CO¹³⁺ at a bond length of 0.2 in a magnetic field of 300, m = −1: a lower bound from the local energy, built term by term

An electron moves around two fixed nuclei on the z axis: A, of charge 8, at z = −0.1, and B, of charge 6, at z = 0.1. Its distances are a from A, b from B and ρ from the axis. A magnetic field of strength 300 is parallel to z. In the symmetric gauge, and with spin left out, it adds 300²/8 times the squared distance from the axis, and 300/2 times the angular momentum about it. E is the lowest level with angular momentum −1 about the z axis. In atomic units, without the constant Coulomb energy between A and B,
  H = −∇²/2 + V, with V = −8/a − 6/b − 150 + 11250ρ².
A large variational calculation gives E ≈ 62.208 (computed), and the continuum for this symmetry starts at 150. The task is to prove a lower bound without a basis set.

Use the prolate spheroidal coordinates λ = 5(a + b) and μ = 5(a − b), and let p = λ² − μ², so that λ ≥ 1, −1 ≤ μ ≤ 1 and V = 225(1 − μ²)(λ² − 1)/2 − 150 − 140λ/p + 20μ/p. The lowest state is unique and has no nodes beyond those that its symmetry forces, so it is χ times a function of λ and μ, where χ = x − iy. As ∇²χ = 0, ∇²(χf) = χΔf, where Δf = ∇²f + 2∇χ·∇f/χ. Then
  |∇λ|² = 100(λ² − 1)/p, |∇μ|² = 100(1 − μ²)/p, ∇λ·∇μ = 0, Δλ = 400λ/p, Δμ = −400μ/p.

The local energy of φ = χ exp(−S) is
  W = Hφ/φ = V + ΔS/2 − |∇S|²/2.
For any state ψ of this form, integration by parts gives ⟨ψ|H − W|ψ⟩ = ∫|∇ψ − ψ∇φ/φ|²/2 ≥ 0, so E ≥ inf W (Barta's inequality). Here S must be finite inside the region. It may have cusps, but no kink across a surface, which would add a delta function to W. W is concave in the coefficients of S, so optimizing them is a convex problem with one constraint for each configuration, and only a few constraints are active. Adding a multiple of f to S changes W at the rate Δf/2 − ∇S·∇f. It can raise the best bound by at most its coefficient times the sum of these rates, weighted by the active constraints' Lagrange multipliers. Limits are for ε → 0⁺. Where W diverges, the constraint is that its leading coefficient is not negative, and the rates are those of that coefficient. The rates use the printed coefficients. Multipliers and optimized values are only computed. The multipliers add up to 1, apart from those where W diverges, and negligible ones are left out. “Proved” means that W ≥ the bound, with its denominators cleared, was verified rigorously for all configurations by Bernstein subdivision. Proved bounds are rounded down, and the gaps and their percentages come from the bounds and E as printed.

Start with S = αλ + βμ, for which
  W = −50α²(λ² − 1)/p − 50β²(1 − μ²)/p + 225(1 − μ²)(λ² − 1)/2 − 150 + 20(10α − 7)λ/p + 20(1 − 10β)μ/p.
With β = 0.1 and α = 0.7, E ≥ −180 is proved, which leaves a gap of 240 to the computed E.
At the optimum, the active constraints are:
  (1) λ = 3, μ = −1 (on the axis, 0.20 from A): W = −50α² + 75α + 25β − 205, multiplier 0.46
  (2) λ = 3, μ = 1 (on the axis, 0.20 from B): W = −50α² + 75α − 25β − 200, multiplier 0.47
  (3) λ = 1/ε + 1, μ = 1 (far away, on the axis, on the side of B): W → −50α² − 150, multiplier 0.07
Constraint (1) lies on μ = −1, where
  W = −50α² − 150 + 20(10β − 1)/(λ² − 1) + 20(10α − 7)λ/(λ² − 1).

Each new term comes from a scan of simple ones, with constants sized from the variational wave function. Every candidate in turn is added, with all the coefficients roughly optimized, and one is picked by how much of the gap it closes, with a penalty for a long Δf. The other candidates shown are sampled afterwards, favouring those that gain, but leaving out any that beat it or nearly tie. Pairs of the candidates shown are tried too, though some may be skipped. A pair is kept only if it looks clearly better than those tried that include the term picked and have no tiny coefficient. The search also tries dropping a term that it added earlier, or changing any constant in it. These tries are reported only when they are adopted.

Round 1. About 70 candidates are tried for a term γf, including these:
  f = ln(1.2 − μ²), Δf = (200(5μ² − 1)/(1.2 − μ²) + 400(μ⁴ − μ²)/(1.2 − μ²)²)/p.
  f = μ²/(5 + λ), Δf = (200(1 − 5μ²)/(5 + λ) − 400λμ²/(5 + λ)² + 200μ²(λ² − 1)/(5 + λ)³)/p.
  f = μ²(1 − μ²)(λ² − 1), Δf = −200(1 − λ² − 10μ² + 6λ²μ² + 13μ⁴ − 9λ²μ⁴)/p.
  f = 1/(4 + μ), Δf = (400μ/(4 + μ)² + 200(1 − μ²)/(4 + μ)³)/p.
  f = λ², Δf = 200(5λ² − 1)/p. It makes ε²W → −200γ² at λ = 1/ε + 1, μ = 1, so γ = 0.
  f = μ⁴/λ, Δf = 200(6μ²/λ − μ⁴/λ³ − 15μ⁴/λ)/p.
With all the coefficients optimized again:
  f | rates at (1), (2), (3) | weighted sum | best γ | bound
  ln(1.2 − μ²) | 250, 250, 0 | 230 | 0.060 | −170
  μ²/(5 + λ) | −6.1, −6.1, 0 | −5.7 | no gain (meaning under about 1% of what is left to gain)
  μ²(1 − μ²)(λ² − 1) | 400, 400, 400 | 400 | 0.45 | −49
  1/(4 + μ) | −2.8, 1, 0 | −0.82 | −5.3 | −172
  μ⁴/λ | −30, −30, 0 | −28 | no gain
Keep μ²(1 − μ²)(λ² − 1), so that S = αλ + βμ + γμ²(1 − μ²)(λ² − 1).
With γ = 0.5, β = 0.1 and α = 1.2, E ≥ −52 is proved, which leaves a gap of 110.
At the optimum, the active constraints are:
  (1) λ = 1.77, μ = −0.8 (0.097 from A): multiplier 0.51
  (2) λ = 1.75, μ = 0.79 (0.096 from B): multiplier 0.46
  (3) λ = 500, μ = 1 (on the axis, 50 from B): multiplier 0.03
Constraint (3) lies on μ = 1, where
  W = −50α² + 400γ − 150 + 20(1 − 10β)/(λ² − 1) + 20(10α − 7)λ/(λ² − 1).

Round 2. About 70 candidates are tried for a term δf, including these:
  f = μ⁴/λ.
  f = λ². It makes ε²W → −200δ² at λ = 1/ε + 1, μ = 1, so δ = 0.
  f = λμ², Δf = 200(λ − 3λμ²)/p.
  f = (1 − μ²)(λ² − 1)/(5 + λ), Δf = (800(λ² − μ²)/(5 + λ) + 800(λ − λ³ − λμ² + λ³μ²)/(5 + λ)² + 200(1 − 2λ² − μ² + λ⁴ + 2λ²μ² − λ⁴μ²)/(5 + λ)³)/p.
With all the coefficients optimized again:
  f | rates at (1), (2), (3) | weighted sum | best δ | bound
  μ⁴/λ | −28, −30, 0.00047 | −28 | −0.62 | −41
  λμ² | −130, −130, −120 | −130 | −0.74 | −9
  (1 − μ²)(λ² − 1)/(5 + λ) | 27, 28, 0.79 | 27 | 3.3 | 4
Keep (1 − μ²)(λ² − 1)/(5 + λ), so that S = αλ + βμ + γμ²(1 − μ²)(λ² − 1) + δ(1 − μ²)(λ² − 1)/(5 + λ).
With δ = 3.3, γ = 0.45, β = 0.1 and α = 0.7, E ≥ 3 is proved, which leaves a gap of 59.
The search went further, but those steps are left out, as each gained little or was not proved.

In all, S = 0.7λ + 0.1μ + 0.45μ²(1 − μ²)(λ² − 1) + 3.3(1 − μ²)(λ² − 1)/(5 + λ)
gives E ≥ 3. The gap is 24% of the first one, and 67% of the binding energy.